Anticommutation bounds for the Kitaev–Γ model on an 11-site fragment of the body-centred cubic lattice

With Pauli matrices X, Y, Z on 11 sites, H is the sum of
−3XᵢXⱼ + YᵢZⱼ + ZᵢYⱼ on i–j = 1–5, 2–6, 3–8, 4–10, 9–11
−3YᵢYⱼ + XᵢZⱼ + ZᵢXⱼ on i–j = 1–3, 2–4, 5–7, 6–9, 8–11
−3ZᵢZⱼ + XᵢYⱼ + YᵢXⱼ on i–j = 3–7, 4–9, 5–8, 6–10
Bound its lowest eigenvalue E₀.

Bounds, including those on the stars' eigenvalues, are rounded outwards (lower ones down, upper ones up). Percentages come from the printed bounds.

The 42 terms alone give E₀ ≥ −14×3 − 28×1 = −70. If strings P anticommute in pairs, (Σ cP)² = Σ c². Split H into such groups, and add up their minima:
  −3X₁X₅ − 3Y₅Y₇ − 3Z₅Z₈ ≥ −√27
  Y₁Z₅ + X₅Z₇ + Y₅X₈ ≥ −√3
  Z₁Y₅ + Z₅X₇ + X₅Y₈ ≥ −√3
  −3X₂X₆ − 3Y₆Y₉ − 3Z₆Z₁₀ ≥ −√27
  Y₂Z₆ + X₆Z₉ + Y₆X₁₀ ≥ −√3
  Z₂Y₆ + Z₆X₉ + X₆Y₁₀ ≥ −√3
  −3X₃X₈ − 3Y₁Y₃ − 3Z₃Z₇ ≥ −√27
  Y₃Z₈ + X₁Z₃ + X₃Y₇ ≥ −√3
  Z₃Y₈ + Z₁X₃ + Y₃X₇ ≥ −√3
  −3X₄X₁₀ − 3Y₂Y₄ − 3Z₄Z₉ ≥ −√27
  Y₄Z₁₀ + X₂Z₄ + X₄Y₉ ≥ −√3
  Z₄Y₁₀ + Z₂X₄ + Y₄X₉ ≥ −√3
  −3X₉X₁₁ − 3Y₈Y₁₁ ≥ −√18
  Y₉Z₁₁ + Z₈X₁₁ ≥ −√2
  Z₉Y₁₁ + X₈Z₁₁ ≥ −√2
So E₀ ≥ −4×√27 − 8×√3 − √18 − 2×√2 ≥ −41.713.

Or split H into stars, each with half of each of one site's bonds. Their lowest eigenvalues are at least −3.373 for {1,2,7,10,11} and −4.202 for {3,4,5,6,8,9}, so E₀ ≥ −42.077.

From above, take a stabilizer state with Y₁Y₃ = Y₅Y₇ = Y₈Y₁₁ = Z₄Z₉ = Z₆Z₁₀ = +1 and X₁Z₃ = X₅Z₇ = X₈Z₁₁ = X₄Y₉ = X₆Y₁₀ = −1. Then Z₁X₃ = Y₁Y₃·X₁Z₃ = −1, Z₅X₇ = Y₅Y₇·X₅Z₇ = −1, Z₈X₁₁ = Y₈Y₁₁·X₈Z₁₁ = −1, Y₄X₉ = Z₄Z₉·X₄Y₉ = −1 and Y₆X₁₀ = Z₆Z₁₀·X₆Y₁₀ = −1. The other 27 terms average 0, as each anticommutes with one of these (X₁X₅ with Y₁Y₃, Y₁Z₅ with X₁Z₃, Z₁Y₅ with Y₁Y₃, X₂X₆ with Z₆Z₁₀, Y₂Z₆ with X₆Y₁₀, Z₂Y₆ with Z₆Z₁₀, X₃X₈ with Y₁Y₃, Y₃Z₈ with X₁Z₃, …). So E₀ ≤ −5×3 − 10×1 = −25.

A Lanczos vector on 2048 states certifies E₀ ≤ −33.87860. Relative to that upper bound, the groups are 23% off, the stars 24% and the stabilizer state 26%. A moment bound minimizes ⟨H⟩ requiring only ⟨O†O⟩ ≥ 0, for O in the span of 1 and:
  the 33 single Paulis (165 moments after symmetry): E₀ ≥ −59.960, 77% off
  the 42 terms, knowing only which anticommute (Lovász): E₀ ≥ −41.566, 23% off
  the terms, with their true products (675 moments, 0.2 s): E₀ ≥ −37.908, 12% off
  + all strings on a site or bond (1467 moments, 1 s): E₀ ≥ −35.623, 5.1% off

Uncertified means of each type of term:
term | Lovász | last relaxation | a ground state
XX | 0.609 | 0.593 | 0.597
YZ | −0.609 | −0.500 | −0.537
ZY | −0.609 | −0.416 | −0.458
YY | 0.609 | 0.593 | 0.597
XZ | −0.609 | −0.500 | −0.537
ZX | −0.609 | −0.416 | −0.458
ZZ | 0.556 | 0.535 | 0.438
XY | −0.556 | −0.279 | −0.094
YX | −0.556 | −0.279 | −0.094